Octupole sum rules for the m = 1 state of planar hydrogen with flux 1/6, and the bounds that they give

In atomic units and the continuum, H = −½∇² − 1/r in the plane, with an Aharonov–Bohm flux at the origin that shifts each angular momentum m to m + 1/6 (with solutions regular there), and ψ is its nodeless state with m = 1, of energy E = −9/50. The operator W = (x + iy)³ raises its angular momentum by 3. Let w be the weights of the normalized Wψ on the levels of H, continuum included, and ω their energies above E, in units of 2|E|. From the sums t_k = Σw/ωᵏ, bound X = Σww′/(ω + ω′), this channel's dispersion sum for two such systems; and the weight C in the continuum. Bounds are rounded outwards. Widths are taken from the printed bounds; other table entries, intermediate steps and diagnostics use unrounded values.

With s = 3r/5, the reduced radial function of Wψ is g = s^(14/3) e⁻ˢ, with the moments ⟨s⁻²⟩ = 9/175, ⟨s⁻¹⟩ = 3/14, ⟨s⟩ = 31/6, ⟨s²⟩ = 527/18 and ⟨s³⟩ = 19499/108. In its channel, K = (H − E)/(2|E|) acts as K sʲg = [(j + 3)sʲ⁻¹ − ½j(j + 25/3)sʲ⁻²]g. Its lowest levels are ω₁ = ½(1 − (5/14)²) = 171/392 and ω₂ = ½(1 − (5/17)²) = 132/289, and the continuum starts at ½. Since Kg = 3g/s, t₋₁ = 9/14 and t₋₂ = 81/175.

Inverse powers stay polynomial (Dalgarno–Lewis). Matching from the top power down gives K⁻¹g = (7/18 + s/4)g, K⁻²g = (1141/3240 + 163s/720 + s²/20)g and K⁻³g = (50477/116640 + 7211s/25920 + 53s²/720 + s³/120)g. So t₁ = 7/18 + 31/24 = 121/72, t₂ = ‖K⁻¹g‖²/‖g‖² = 49/324 + 217/216 + 527/288 = 7739/2592, and likewise t₃ = 2580011/466560, t₄ = 177634627/16796160 and t₅ = 12544482587/604661760. All sums to t₁₈ take 29 ms in exact arithmetic. They are moments in u = 1/ω, which lies between 0 and 392/171. Gauss's rule with k free nodes matches 2k moments, and Radau's, with one more node fixed, matches 2k + 1. If a function's next derivative keeps one sign, so does the error of either.

For X, the kernel uu′/(u + u′) has negative even derivatives in each variable, so Gauss's rule for w is too high. That for wω, with the kernel u²u′²/(u + u′), is too low. One node each gives 1/(2t₋₁) = 7/9 ≤ X ≤ t₁/2 = 121/144. Two nodes for w are the roots of 2533/1080 − 571u/180 + u², with 0.3856 at 1.173 and 0.6144 at 1.999. So X ≤ 0.3856²×0.58667 + 2×0.3856×0.6144×0.73935 + 0.6144²×0.99944 ≈ 0.8149. For wω they are 0.2714 at 1.040 and 0.3714 at 1.933.
k | last sum used | lower | upper | width/X
1 | t₁ | 0.777 | 0.841 | 7.9%
2 | t₃ | 0.8131 | 0.8149 | 0.22%
3 | t₅ | 0.814150 | 0.814210 | 0.0074%
4 | t₇ | 0.8141869 | 0.8141894 | 0.00031%
5 | t₉ | 0.81418842 | 0.81418856 | 1.7×10⁻⁵%
The closed-form spectrum gives X = 0.814189 to six digits (uncertified).

The continuum is u ≤ 2. Under the weights w, u has mean 121/72 and variance 7739/2592 − (121/72)² = 31/192. By Cantelli, C ≥ (23/72)²/(31/192 + (23/72)²) = 529/1366 ≈ 0.3872. With k = 2, the rule that has a node at 2 puts the rounded weights 0.0000 at −76.20, 0.3873 at 1.175 and 0.6127 at 2.000 (a node may lie outside the spectrum). Its weight below 2, without and with that node, encloses C (Chebyshev–Markov–Stieltjes). The width is that node's weight.
k | last sum used | lower | upper | width/C
1 | t₂ | 0.38 | 1.00 | 82%
2 | t₄ | 0.38 | 1.00 | 82%
3 | t₆ | 0.493 | 0.953 | 61%
4 | t₈ | 0.573 | 0.892 | 42%
5 | t₁₀ | 0.597 | 0.881 | 38%
6 | t₁₂ | 0.597 | 0.881 | 38%
The closed-form spectrum gives C = 0.752406 to six digits (uncertified).